The anatomy of a DQG certificate for HNF⁺ with N–F at 1.5 Å, (8e, 7o)

The model geometry is Cs, with these bond lengths in Å: N–F 1.22; N–H 1.07. Angle: H–N–F 106°. From there N–F is set to 1.5 Å, the pieces moving rigidly. H is the Coulomb Hamiltonian of 8 electrons in the 7 natural orbitals of a ¹A′ CASSCF/cc-pVDZ solution, with 4 inner orbitals (4 a′) kept full. This finite model is defined by its integrals in double precision, and its lower bounds say nothing about the continuum.

Orbitals (Cs labels; main atomic weights):
1 (a′): mainly s; N 2s 83%, H 1s 8%
2 (a′): σ(N–H); N 2p 74%, H 1s 22%
3 (a′): σ(N–F); F 2p 61%, N 2p 37%
4 (a″): π(N–F); F 2p 81%, N 2p 19%
5 (a″): π*(N–F); N 2p 79%, F 2p 18%
6 (a′): σ*(N–F); N 2p 58%, F 2p 32%
7 (a′): σ*(N–H); H 1s 61%, N 2p 22%

The determinant Φ with occupations |2222000⟩ lies at −153.8455 hartree. E is H's lowest singlet eigenvalue, in millihartree (mEh) from there, and −E will be called the correlation energy. Which spin and symmetry blocks of the D, Q and G conditions carry the lower bound, and which squares hold its slack?

Energy bounds are rounded outwards (lower ones down, upper ones up). The gaps and percentages that follow come from the printed numbers, except the channels' shares in Φ and Ψ, which are rounded to add up to 100%.

⟨H⟩ is linear in the one- and two-electron density matrices (the moments), so its minimum under conditions that every state obeys is a lower bound, here certified in interval arithmetic. The minimizing moments are called the optimum. With annihilators a, occupations n = a†a and their total N, ⟨B†B⟩ ≥ 0 for any linear combination B of monomials aa (D), a†a† (Q) or a†a (G). For aaa (T1) or a†aa (T2), the three-electron terms cancel in ⟨B†B + BB†⟩ ≥ 0. T2′ is ⟨B†B + CC†⟩ ≥ 0, where C is of type a†aa and B adds single annihilators to it. The moments are spin-invariant, and obey the sum rules ⟨X(N − 8)⟩ = ⟨XS_z⟩ = 0 for X = 1 or a†a. So the 8 electrons form 10 singlet and 18 triplet pairs, and the 6 holes 6 and 9. The singlet operators are P(p,q) = (a_p↑a_q↓ + a_q↑a_p↓)/√2, P(p,p) = a_p↑a_p↓ and C(p,q) = (a†_p↑a_q↑ + a†_p↓a_q↓)/√2, and the triplets are represented by R(p,q) = a_p↑a_q↑ and M(p,q) = a†_p↑a_q↓. Each condition thus splits into a singlet and a triplet channel, which are matrices with a row for each operator.

Full CI (260 ¹A′ functions) gives a state Ψ with the leading weights |2222000⟩ 0.882, |2211110⟩ 0.039, |2220200⟩ 0.025, |2202020⟩ 0.020, |2022002⟩ 0.0078, |2210210⟩ 0.0049 and occupations 1.981, 1.974, 1.905, 1.893, 0.123, 0.099, 0.025. Ψ proves E ≤ −179.64 and is numerically exact, so a lower bound's gap to that is its own slack. DQG gives E ≥ −200.5 in 0.08 s, a gap of 20.86 mEh, or 12% of the correlation energy.

The multipliers found write H − L = Σ w B†B, with L the bound and w ≥ 0 in mEh, up to the sum rules and the spin average. So in Φ the squares add up to −L = 200.5 mEh. These are the largest, with the leading terms of each normalized B (all such details are uncertified).
block | terms of B that annihilate Φ | its other terms | w | ⟨B†B⟩ in Φ | product
G singlet A′ | 0.61 C(3,6) − 0.39 C(4,5) − 0.27 C(7,7) + … | 0.26 C(4,4) − 0.25 C(2,2) + 0.20 C(3,3) − 0.20 C(5,4) + 0.19 C(6,3) + … | 1499 | 0.080 | 120
Q singlet A′ | 0.91 P†(1,1) − 0.18 P†(1,2) + 0.18 P†(2,2) + … | 0.12 P†(5,5) + 0.08 P†(6,6) + 0.04 P†(7,7) + 0.03 P†(6,7) | 824 | 0.023 | 19.0
G singlet A′ | 0.83 C(2,7) + 0.30 C(1,7) − 0.27 C(7,7) + … | −0.16 C(2,2) + 0.10 C(7,2) + 0.09 C(3,3) + 0.05 C(4,4) + 0.03 C(7,1) + … | 966 | 0.012 | 11.6
Q singlet A′ | 0.84 P†(4,4) − 0.42 P†(4,5) + 0.19 P†(3,3) + … | 0.15 P†(5,5) + 0.06 P†(6,6) + … | 336 | 0.025 | 8.40
That is 79% of the sum.

In Ψ they add up to the gap, and the bound would be exact if every B annihilated Ψ. These are the largest there.
block | terms of B that annihilate Φ | its other terms | w | ⟨B†B⟩ in Ψ | product
G singlet A′ | 0.61 C(3,6) − 0.39 C(4,5) − 0.27 C(7,7) + … | 0.26 C(4,4) − 0.25 C(2,2) + 0.20 C(3,3) − 0.20 C(5,4) + 0.19 C(6,3) + … | 1499 | 0.0039 | 5.85
G singlet A′ | 0.48 C(1,2) − 0.41 C(6,7) + 0.37 C(7,7) + … | 0.23 C(2,2) − 0.09 C(5,4) − 0.08 C(3,3) − 0.07 C(1,1) + 0.07 C(6,3) + … | 404 | 0.0035 | 1.41
Q singlet A′ | 0.91 P†(1,1) − 0.18 P†(1,2) + 0.18 P†(2,2) + … | 0.12 P†(5,5) + 0.08 P†(6,6) + 0.04 P†(7,7) + 0.03 P†(6,7) | 824 | 0.0016 | 1.32
G singlet A′ | 0.83 C(2,7) + 0.30 C(1,7) − 0.27 C(7,7) + … | −0.16 C(2,2) + 0.10 C(7,2) + 0.09 C(3,3) + 0.05 C(4,4) + 0.03 C(7,1) + … | 966 | 0.0010 | 0.966
That is 46% of the sum.

Each channel's share of those two sums, over all its squares before rounding, and the bound without it:
channel | rows | in Φ | in Ψ | E ≥ without it | factor on the gap
D singlet | 28 | 3% | 2% | −203.0 | ×1.12
D triplet | 21 | < 1% | 2% | −200.8 | ×1.01
Q singlet | 28 | 18% | 15% | −230.8 | ×2.45
Q triplet | 21 | 1% | 8% | −203.3 | ×1.13
G singlet | 49 | 70% | 61% | −784 | ×29.0
G triplet | 49 | 8% | 12% | −212.0 | ×1.55

Without the G singlet, the optimum violates G, for example on orbitals 3 [σ(N–F)], 4 [π(N–F)], 5 [π*(N–F)] and 6 [σ*(N–F)]. Take B₁ = a†₆↓a₃↓, B₂ = a†₅↓a₄↓ and B₃ = a†₃↑a₆↑.
rounded mean of | Ψ | optimum
B₁†B₁ = n₃↓(1−n₆↓) = n₃↓ − n₃↓n₆↓ | 0.949 | 0.753
B₂†B₂ = n₄↓(1−n₅↓) = n₄↓ − n₄↓n₅↓ | 0.937 | 0.740
B₃†B₃ = (1−n₃↑)n₆↑ = n₆↑ − n₃↑n₆↑ | 0.045 | 0.226
B₁†B₂ = a†₃↓a₆↓a†₅↓a₄↓ = −a†₃↓a†₅↓a₆↓a₄↓ | −0.035 | −0.023
B₁†B₃ = a†₃↓a₆↓a†₃↑a₆↑ = a†₃↑a†₃↓a₆↓a₆↑ | −0.139 | −0.405
B₂†B₃ = a†₄↓a₅↓a†₃↑a₆↑ = −a†₃↑a†₄↓a₆↑a₅↓ | 0.106 | 0.388
For B = B₁ − B₂ + 2B₃, the last column gives ⟨B†B⟩ = 0.753 + 0.740 + 4×0.226 + 2×0.023 − 4×0.405 − 4×0.388 = −0.729, against 1.156 in Ψ.

Without the Q singlet, the optimum violates Q, for example on orbitals 4 [π(N–F)] and 5 [π*(N–F)]. Take B₁ = a†₅↑a†₅↓ and B₂ = a†₄↑a†₄↓.
rounded mean of | Ψ | optimum
B₁†B₁ = (1−n₅↑)(1−n₅↓) = 1 − n₅↑ − n₅↓ + n₅↑n₅↓ | 0.917 | 0.849
B₂†B₂ = (1−n₄↑)(1−n₄↓) = 1 − n₄↑ − n₄↓ + n₄↑n₄↓ | 0.031 | 0.020
B₁†B₂ = a₅↓a₅↑a†₄↑a†₄↓ = a†₄↑a†₄↓a₅↓a₅↑ | −0.151 | −0.203
In the last column the cross term's size exceeds the Cauchy–Schwarz limit √(0.849×0.020) = 0.130. For B = B₁ + 3B₂, ⟨B†B⟩ = 0.849 + 9×0.020 − 6×0.203 = −0.189, against 0.290 in Ψ.

Without the G triplet, the optimum violates G, for example on orbital 1 [mainly s]. For B = a†₁↑a₁↓, B†B = (1−n₁↑)n₁↓ = n₁↓ − n₁↑n₁↓ has the mean 0.003 in Ψ, but −0.010 in that optimum.

Without the Q triplet, the optimum violates Q, for example on orbitals 1 [mainly s], 2 [σ(N–H)], 3 [σ(N–F)] and 6 [σ*(N–F)]. Take B₁ = a†₁↑a†₂↑ and B₂ = a†₃↑a†₆↑.
rounded mean of | Ψ | optimum
B₁†B₁ = (1−n₁↑)(1−n₂↑) = 1 − n₁↑ − n₂↑ + n₁↑n₂↑ | 0.0002 | 0.0034
B₂†B₂ = (1−n₃↑)(1−n₆↑) = 1 − n₃↑ − n₆↑ + n₃↑n₆↑ | 0.0018 | −0.0004
B₁†B₂ = a₂↑a₁↑a†₃↑a†₆↑ = a†₃↑a†₆↑a₂↑a₁↑ | 0.0001 | 0.0043
The last column's −0.0004 for B₂ is already impossible, and the cross term makes it worse. For B = B₁ − B₂, ⟨B†B⟩ = 0.0034 − 0.0004 − 2×0.0043 = −0.0056, against 0.0018 in Ψ.

Without the D singlet, the optimum violates D, for example on orbitals 2 [σ(N–H)], 5 [π*(N–F)] and 7 [σ*(N–H)]. Take B₁ = a₂↓a₂↑, B₂ = a₅↓a₅↑ and B₃ = a₇↓a₇↑.
rounded mean of | Ψ | optimum
B₁†B₁ = n₂↑n₂↓ | 0.9839 | 0.9763
B₂†B₂ = n₅↑n₅↓ | 0.0396 | 0.0516
B₃†B₃ = n₇↑n₇↓ | 0.0104 | 0.0123
B₁†B₂ = a†₂↑a†₂↓a₅↓a₅↑ | −0.0315 | −0.0385
B₁†B₃ = a†₂↑a†₂↓a₇↓a₇↑ | −0.0930 | −0.1063
B₂†B₃ = a†₅↑a†₅↓a₇↓a₇↑ | 0.0032 | −0.0142
For B = B₁ + 2B₂ + 6B₃, the last column gives ⟨B†B⟩ = 0.9763 + 4×0.0516 + 36×0.0123 − 4×0.0385 − 12×0.1063 − 24×0.0142 = −0.1449, against 0.3515 in Ψ.

Dropping a single symmetry block of G gives these lower bounds, and factors on the gap.
symmetry | rows | singlet | triplet
A′ | 29 | −784 (×29.0) | −211.9 (×1.55)
A″ | 20 | −204.2 (×1.18) | −200.5 (×1.00)

Adding three-index channels to DQG, one at a time:
added | rows | E ≥ | gap closed | seconds
T1 doublet | 112 | −192.55 | 38% | 0.2
T1 quartet | 35 | −198.99 | 7.2% | 0.09
T2′ doublet | 350 | −182.62 | 86% | 1
T2′ quartet | 147 | −190.39 | 48% | 0.2
all four | 644 | −182.62 | 86% | 1.3